A wire network of five cells at flux 1/10 per square

1 1 · ·
2 2 2 2
3 3 4 5

Equal digits mark the unit squares of one cell, and thin wires follow the cells' outlines. With f = 1/10 flux quanta per square, bound the lowest eigenvalue λ of (−i d/ds − a)², where a is the vector potential along a wire and junctions are Kirchhoff. In a superconductor, λ sets the Little–Parks shift of Tc.

Bounds are rounded outwards (lower ones down, upper ones up). Percentages come from the printed bounds.

From the picture's lower left corner, the junctions are at A(0, 2), B(2, 2), C(0, 1), D(2, 1), E(3, 1), F(4, 1), G(2, 0), H(3, 0). A ring of length P whose flux is δ from an integer costs at least (2πδ/P)². Share out each wire's kinetic energy among rings:

cells enclosed | wires | P | flux | level | share | share×level ≥
1 | AB AB′ | 6 | 1/5 | π²/225 | 3/5 | 0.0263
3 | CD CG DG | 6 | 1/5 | π²/225 | 1/5 | 0.0087
4 | DE DG EH GH | 4 | 1/10 | π²/400 | 1/5 | 0.0049
5 | EF EH FH | 4 | 1/10 | π²/400 | 1/5 | 0.0049
1, 2 | AB′ AC BF CD DE EF | 12 | 3/5 | π²/225 | 1/10 | 0.0043
2, 3 | AB AC BF CG DE DG EF | 12 | 3/5 | π²/225 | 1/10 | 0.0043
2, 4 | AB AC BF CD DG EF EH GH | 12 | 1/2 | π²/144 | 1/5 | 0.0137
2, 5 | AB AC BF CD DE EH FH | 12 | 1/2 | π²/144 | 1/10 | 0.0068
1, 2, 3 | AB′ AC BF CG DE DG EF | 14 | 4/5 | π²/1225 | 1/10 | 0.0008
1, 2, 5 | AB′ AC BF CD DE EH FH | 14 | 7/10 | 9π²/4900 | 1/10 | 0.0018
3, 4, 5 | CD CG DE EF FH GH | 10 | 2/5 | 4π²/625 | 3/10 | 0.0189

No wire's shares may exceed 1 in all, and each wire collects share×level from every ring through it. The phase θ is for later.

wire | cells beside it | ℓ | θ = 2πf∫x dy | share used | cost per probability
AB | 1, 2 | 2 | 0 | 1 | 0.0263 + 0.0043 + 0.0137 + 0.0068 = 0.0511
AB′ | 1 | 4 | −2π/5 | 9/10 | 0.0263 + 0.0043 + 0.0008 + 0.0018 = 0.0332
AC | 2 | 1 | 0 | 7/10 | 0.0043 + 0.0043 + 0.0137 + 0.0068 + 0.0008 + 0.0018 = 0.0317
BF | 2 | 3 | −4π/5 | 7/10 | 0.0043 + 0.0043 + 0.0137 + 0.0068 + 0.0008 + 0.0018 = 0.0317
CD | 2, 3 | 2 | 0 | 1 | 0.0087 + 0.0043 + 0.0137 + 0.0068 + 0.0018 + 0.0189 = 0.0542
CG | 3 | 3 | 0 | 7/10 | 0.0087 + 0.0043 + 0.0008 + 0.0189 = 0.0327
DE | 2, 4 | 1 | 0 | 1 | 0.0049 + 0.0043 + 0.0043 + 0.0068 + 0.0008 + 0.0018 + 0.0189 = 0.0418
DG | 3, 4 | 1 | −2π/5 | 4/5 | 0.0087 + 0.0049 + 0.0043 + 0.0137 + 0.0008 = 0.0324
EF | 2, 5 | 1 | 0 | 1 | 0.0049 + 0.0043 + 0.0043 + 0.0137 + 0.0008 + 0.0189 = 0.0469
EH | 4, 5 | 1 | −3π/5 | 4/5 | 0.0049 + 0.0049 + 0.0137 + 0.0068 + 0.0018 = 0.0321
FH | 5 | 2 | −4π/5 | 7/10 | 0.0049 + 0.0068 + 0.0018 + 0.0189 = 0.0324
GH | 4 | 1 | 0 | 7/10 | 0.0049 + 0.0137 + 0.0189 = 0.0375

The cheapest wire bounds the whole, so λ ≥ 0.0317, set by AC and BF. From above, London's trial state has constant modulus. If its phase winds (0, 1, 0, 0, 0) times around the cells, its loop currents 2πj obey Kirchhoff's equations, with lengths as resistances and winding − flux as the source:

6j₁ − 2j₂ = −1/5
−2j₁ + 10j₂ − 2j₃ − j₄ − j₅ = 1 − 2/5
−2j₂ + 6j₃ − j₄ = −1/5
−j₂ − j₃ + 4j₄ − j₅ = −1/10
−j₂ − j₄ + 4j₅ = −1/10

Thus j ≈ (−0.0172777, 0.0481668, −0.0210949, −0.0229031, −0.0186841), and Σj×(right side) ≈ 0.040733. Times 4π², over the total length 22, this gives λ ≤ 0.07310. The windings (0, 0, 0, 0, 0) give the next-lowest value, 0.1328.

Solving on each wire gives an exact count. The levels below k² number Σ⌊kℓ/π⌋ plus the negative pivots of the Hermitian matrix with diagonal Σ cot kℓ and off-diagonals −Σexp(iθ)/sin kℓ.

Here every kℓ is below π, so only the pivots count.

k | pivots, A to H | count
0.2631 | 6.00, 2.17, 2.70, 7.68, 9.21, 3.70, 4.77, 0.0036 | 0
0.2632 | 6.00, 2.17, 2.69, 7.67, 9.21, 3.70, 4.76, −0.00038 | 1

The count gives 0.069221 ≤ λ ≤ 0.069275. The rings reach 46% of that upper bound, and London's exceeds it by 5.5%.

The three methods at this and other fields:

flux f | rings' bound, best shares | λ | London's bound | windings
1/16 | 0.0307 | 0.0503 to 0.0504 | 0.0519 | (0, 0, 0, 0, 0)
1/10 | 0.0337 | 0.069221 to 0.069275 | 0.0731 | (0, 1, 0, 0, 0)
1/8 | 0.0408 | 0.0717 to 0.0718 | 0.0748 | (0, 1, 0, 0, 0)
3/16 | 0.0562 | 0.131 to 0.132 | 0.152 | (0, 1, 0, 0, 0)
1/4 | 0.0685 | 0.172 to 0.173 | 0.211 | (0, 1, 1, 0, 0)
3/8 | 0.0520 | 0.107 to 0.108 | 0.227 | (1, 2, 1, 0, 0)
1/2 | 0.0277 | 0.0517 to 0.0518 | 0.183 | (1, 2, 1, 0, 1)